A two-dimensional donor in a disc with a magnetic field: local-energy bounds

In effective atomic units, H = ½(−i∇ + A)² − 1/r acts in the 2D continuum region r < 4, with ψ = 0 at r = 4. The vector potential A_φ = 0.125r describes a uniform field B = 0.25. States go as e^(imφ). Bound E, the lowest level with m = −3, from both sides. Levels are counted within that sector.

Bounds, including intermediate ones, are rounded outwards (lower ones down, upper ones up). Gaps and shortfalls come from the printed numbers.

Here ½(m/r + A_φ)² = 4.5/r² − 0.375 + 0.0078125r². The terms −0.375 + 0.0078125r² are at least −0.375. Removing the wall at r = 4 lowers every level, to the Coulomb level n = 3 + 1/2 = 7/2, so E ≥ −1²/(2·3.5²) − 0.375 ≥ −0.4159. A share 0.18 of the kinetic energy holds −1/r above its level n = 7/2, −(2/49)/0.18. The other 0.82 sees the empty cavity, whose lowest level exceeds 1.272, so E ≥ 0.82·1.272 − (2/49)/0.18 − 0.375 ≥ 0.4412. The tangent 1/r ≤ (11/8)/r² + 2/11 turns the empty cavity's Bessel order 3 into 5/2. That function's first positive zero exceeds 5.763, so E ≥ 5.763²/32 − 2/11 − 0.375 ≥ 0.4810.

Put r = 4x and write the radial function as r³ f(x). On 0 < x < 1,
  Hf = [−x f″ − 7f′ − (8 + 12x − 4x³)f]/(32x).
The boundary condition is f(1) = 0. If f > 0 inside, E lies between the extremes of the local energy e = Hf/f (Barta). For e to stay finite, f needs f′(0) = −(8/7)f(0) (the cusp) and f″(1) = −7f′(1).

For f = a₀ + a₁x + a₂x² + a₃x³ that means 8a₀ + 7a₁ = 0, a₀ + a₁ + a₂ + a₃ = 0 and 7a₁ + 16a₂ + 27a₃ = 0, so f = 77 − 88x − 29x² + 40x³ = (1 − x)(77 − 11x − 40x²). Then e = (61 + 113x + 197x² − 11x³ − 40x⁴)/(616 − 88x − 320x²), which is least at x = 0 and greatest at x = 1, so 61/616 ≤ E ≤ 20/13.

Degree 4 allows:
  f = (1 − x)(28 − 4x − 37x² + 19x³) = 28 − 32x − 33x² + 56x³ − 19x⁴,
  f′ = −32 − 66x + 168x² − 76x³,
  f″ = −66 + 336x − 228x²,
  32x·Hf = 448x − 864x² + 820x³ − 648x⁴ + 96x⁵ + 224x⁶ − 76x⁷,
  e = (112 − 104x + 101x² − 61x³ − 37x⁴ + 19x⁵)/(224 − 32x − 296x² + 152x³).
Expand both polynomials in x^j(1 − x)^(5 − j):
j | numerator | denominator | ratio
0 | 112 | 224 | 0.500
1 | 456 | 1088 | 0.419
2 | 805 | 1816 | 0.443
3 | 738 | 1312 | 0.563
4 | 288 | 408 | 0.706
5 | 30 | 48 | 0.625
The denominators are positive, so f has no other zero and e is a weighted mean of the ratios. Rows 1 and 4 prove 0.419 ≤ E ≤ 0.706. Subdivision sharpens that to 0.456 ≤ E ≤ 0.647, with e least near x = 0.24.

Degree 9 does better:
  f = (1 − x)(259 − 37x − 371x² + 56x³ + 231x⁴ + 10x⁵ − 188x⁶ + 107x⁷ − 19x⁸) = 259 − 296x − 334x² + 427x³ + 175x⁴ − 221x⁵ − 198x⁶ + 295x⁷ − 126x⁸ + 19x⁹,
  f′ = −296 − 668x + 1281x² + 700x³ − 1105x⁴ − 1188x⁵ + 2065x⁶ − 1008x⁷ + 171x⁸,
  f″ = −668 + 2562x + 2100x² − 4420x³ − 5940x⁴ + 12390x⁵ − 7056x⁶ + 1368x⁷,
  32x·Hf = 4604x − 5305x² − 5372x³ + 4447x⁴ + 12588x⁵ − 20901x⁶ + 14828x⁷ − 5981x⁸ + 568x⁹ + 952x¹⁰ − 504x¹¹ + 76x¹²,
  e = (4604 − 701x − 6073x² − 1626x³ + 10962x⁴ − 9939x⁵ + 4889x⁶ − 1092x⁷ − 524x⁸ + 428x⁹ − 76x¹⁰)/(8288 − 1184x − 11872x² + 1792x³ + 7392x⁴ + 320x⁵ − 6016x⁶ + 3424x⁷ − 608x⁸).
Expand both polynomials in x^j(1 − x)^(10 − j):
j | numerator | denominator | ratio
0 | 4604 | 8288 | 0.55550
1 | 45339 | 81696 | 0.55497
2 | 194798 | 350432 | 0.55588
3 | 477034 | 858752 | 0.55550
4 | 737492 | 1328544 | 0.55511
5 | 753481 | 1356864 | 0.55531
6 | 516118 | 929440 | 0.55530
7 | 234912 | 423392 | 0.55483
8 | 68328 | 123200 | 0.55461
9 | 11502 | 20736 | 0.55469
10 | 852 | 1536 | 0.55469
Rows 8 and 2 prove 0.55461 ≤ E ≤ 0.55588. Subdivision sharpens that to 0.55468 ≤ E ≤ 0.55551, with e least near x = 0.95.

The next level in the sector is Δ ≈ 1.61 higher. Polynomials fitted to flatten e about a numerical solution's energy, checked exactly, give:
degree | lower | upper | gap/Δ | seconds
5 | 0.507 | 0.603 | 0.060 | 0.007
7 | 0.5534 | 0.5567 | 0.0020 | 0.01
9 | 0.555030 | 0.555088 | 3.6e-5 | 0.01
11 | 0.55505847 | 0.55505914 | 4.2e-7 | 0.02

At E ≈ 0.5551 the eigenfunction's series begins 1 − 1.14x − 1.29x² + 1.64x³ + 0.731x⁴ − 1.08x⁵, and f/259 begins 1 − 1.14x − 1.29x² + 1.65x³ + 0.676x⁴ − 0.853x⁵. The printed f of degree 9 has ⟨r⟩ ≈ 2.598, against 2.598 for the eigenfunction (both uncertified). Its bounds are 5.2e-4 Δ apart, while its mean energy is only 1.3e-8 Δ above E (from unrounded values). The comparison bounds fall short of the best upper bound by 0.60 Δ (free atom), 0.071 Δ (shared kinetic energy) and 0.046 Δ (inverse-square tangent).

The sector's lowest level of H + g/r is concave in g, with slope ⟨1/r⟩. Local-energy bounds put it above 0.59558 at g = 0.1, above 0.51439 at g = −0.1 and below 0.55506 at g = 0. The two chords give 0.4052 ≤ ⟨1/r⟩ ≤ 0.4067.